Four bosons in a box with a barrier, in one dimension

Four bosons (ħ = m = 1) move in the continuum between hard walls at x = ±6, in the potential v(x) = 0.5χ[0.5, 1.5], where χ is 1 on its interval and 0 elsewhere. They have the Rydberg-dressed repulsion w(r) = 0.5/[1 + r⁶]. E is the lowest level, and E′ the second level.

Bounds, including those on one-particle levels, are rounded outwards (lower ones down, upper ones up). Gaps come from the printed numbers.

The lowest one-particle levels are:
orbital | free wavenumber | energy to first order in v | certified at least
1 | (1/12)π | 0.034 + 0.077 | 0.078
2 | (1/6)π | 0.137 + 0.022 | 0.160
3 | (1/4)π | 0.308 + 0.042 | 0.347
Dropping w gives E ≥ 4 × 0.078 = 0.312.

A preliminary trial state gives E ≤ 0.8. Bazley's inequality w ≥ P[P(w + c)⁻¹P]⁻¹P − c holds for any projection P and shift c > 0. If P keeps the orbital products with energy under the cutoff 0.8 + 6c, all others stay at or above 0.8, and a finite matrix gives the bound. Projected singly, the pairs in the orbitals (1,1,1,1), even or odd under exchange, would trade means for harmonic means:
pair | number | ⟨w⟩ | 1/⟨1/(w + 0.02)⟩ − 0.02
(1,1) even | 6 | 0.155 | 0.018
First order is about 0.312 + 6 × 0.155 ≈ 1.242. The cutoff 0.92 keeps eleven states and gives 0.469. The best trial state's main configurations in the first eight orbitals have these uncertified weights.
orbitals | energy | in that matrix's lowest state | in the best trial state
(1,1,1,2) | 3 × 0.078 + 0.160 = 0.394 | 0.5143 | 0.5012
(1,1,1,1) | 4 × 0.078 = 0.312 | 0.4629 | 0.3088
(1,2,2,2) | 0.078 + 3 × 0.160 = 0.558 | 0.0027 | 0.0517
(1,1,1,3) | 3 × 0.078 + 0.347 = 0.581 | 0.0079 | 0.0361
(1,2,3,3) | 0.078 + 0.160 + 2 × 0.347 = 0.932 | left out | 0.0164
(1,1,3,3) | 2 × 0.078 + 2 × 0.347 = 0.850 | 0.0027 | 0.0105
(1,1,2,3) | 2 × 0.078 + 0.160 + 0.347 = 0.663 | under 0.0001 | 0.0096
all others | – | 0.0095 | 0.0657

Rayleigh–Ritz gives upper bounds, and gaps are relative to w's effect, 0.476.
c | cutoff | states | lower | upper | gap | time
0.02 | 0.92 | 11 | 0.46 | 0.87 | 86% | 30 ms
0.1 | 1.4 | 29 | 0.64 | 0.81 | 36% | 30 ms
0.3 | 2.6 | 93 | 0.749 | 0.795 | 9.7% | 40 ms
0.7 | 5 | 337 | 0.7837 | 0.7884 | 0.99% | 80 ms
1.5 | 9.8 | 1245 | 0.7868 | 0.7881 | 0.27% | 1.0 s
So 0.7868 ≤ E ≤ 0.7881. The trial state has ⟨Σw⟩ ≈ 0.329 and largest natural occupations 3.373, 0.469, 0.111, 0.031.

The same method encloses the other states.
state | bound without w | main orbitals and weight | lower | upper | minus E
second level | 0.394 | (1,1,2,2), 58% | 0.9409 | 0.9423 | [0.1528, 0.1555]
third level | 0.476 | (1,2,2,2), 32% | 1.1199 | 1.1214 | [0.3318, 0.3346]

Other repulsions give:
w | E | E′ − E
0.05/[1 + r⁶] | [0.39486, 0.39493] | [0.07968, 0.07983]
0.125/[1 + r⁶] | [0.48437, 0.48461] | [0.10153, 0.10207]
0.25/[1 + r⁶] | [0.60108, 0.60177] | [0.12490, 0.12635]
0.75/[1 + r⁶] | [0.9332, 0.9366] | [0.1734, 0.1807]